Extinction rate of a population with infection, pair annihilation and gap filling

Each site of an infinite chain is empty (0) or holds a particle (1). Strings of adjacent sites change as follows:
1 → 0 at rate 1
10 → 11 and 01 → 11 at rate 0.25 each
11 → 00 at rate 0.5
101 → 111 at rate 0.5
Bound the gap α above the empty state: the supremum of the rates at which the mean particle number decays exponentially from every finite start.

Bounds are rounded outwards (lower ones down, upper ones up). The percentage width comes from the printed bounds.

Let [w] count the occurrences of a pattern w, with * for any site, and let a prime denote the expected rate of change. Empty sites can be eliminated, as in [10] = [1] − [11]. Then
[1]′ = −0.5[1] − 1.5[11] + 0.5[1*1] − 0.5[111]
[11]′ = 0.5[1] − 3[11] + 1.5[1*1] − 2.5[111]
[1*1]′ = 0.5[11] − 2[1*1] − 1.5[111] + 0.5[1**1] − 0.25[1*11] − 0.25[11*1] − [1111]
[111]′ = 0.5[11] + [1*1] − 5.5[111] + 0.75[1*11] + 0.75[11*1] − 2.5[1111]

Lower bounds. These equations need not close. It is enough to find a combination F, at least a multiple of the particle number, with F′ ≤ −γF in every finite configuration; then α ≥ γ.
- F = [1] has F′ = −0.5[1] − 1.5[11] + 0.5[1*1] − 0.5[111]. On the configurations 1, 11, 101, 111, 1001, 1011, 1101, 1111, −F′/F is 0.50, 1.25, 0.25, 1.50, 0.50, 0.83, 0.83, 1.63. In general −F′ = 2[11] + 0.5[001] ≥ 0, which does not show decay.
- F = 20[1] − 9[11] = 11[1] + 9[01] has F′ = −14.5[1] − 3[11] − 3.5[1*1] + 12.5[111]. On the configurations 1, 11, 101, 111, 1001, 1011, 1101, 1111, −F′/F is 0.73, 1.03, 0.81, 0.96, 0.73, 0.98, 0.98, 0.92. In general −F′ − 0.72F = 0.1[1] + 0.48[11] + 9[011] + 3.5[101] ≥ 0, so α ≥ 0.72.
- F = 50[1] − 32[11] − [1*1] + 9[111] = 26[1] + 15[01] + [001] + 8[010] has F′ = −41[1] + 25[11] − 12[1*1] + 7[111] − 0.5[1**1] + 7[1*11] + 7[11*1] − 21.5[1111]. On the configurations 1, 11, 101, 111, 1001, 1011, 1101, 1111, −F′/F is 0.82, 0.84, 0.95, 0.83, 0.83, 0.88, 0.88, 0.89. In general −F′ − 0.82F = 0.37[11] + 0.18[0011] + 6.5[0101] + 0.69[0110] + 0.5[1001] + 6.32[1010] + 7.31[1111] ≥ 0, so α ≥ 0.82.

Upper bounds. Ending the process once its particles span more than 3 sites only speeds the decay. The shapes 1, 11, 101, 111 then have the generator G = [[−1.5,0.5,0,0], [2,−3,0,0.5], [2,0,−3.5,1], [1,2,1,−4.5]]. The vector f = (20, 25, 25, 26) has −Gf = (17.5, 22, 21.5, 22) ≤ 0.880f, so α ≤ 0.880. Widths 2, 4, 6, 9, 12 with f optimized give 1.00, 0.843, 0.8312, 0.830114, 0.830094 (the last in 5 s).

An F with F′ ≥ −γF likewise gives α ≤ γ. Linear programs over the patterns up to each length, verified in integers, give:
length | α ≥ | α ≤ | seconds
1 | none | 2.00 | 0.2
2 | 0.729 | 1.12 | 0.2
3 | 0.8248 | 0.898 | 0.2
4 | 0.82914 | 0.844 | 0.2
5 | 0.830030 | 0.8333 | 0.3
6 | 0.830080 | 0.83090 | 0.6
8 | 0.830080 | 0.830160 | 15

So 0.830080 ≤ α ≤ 0.830094, a width of 0.0017% of the upper bound. Of the lengths tried, 2 is the first to prove exponential extinction.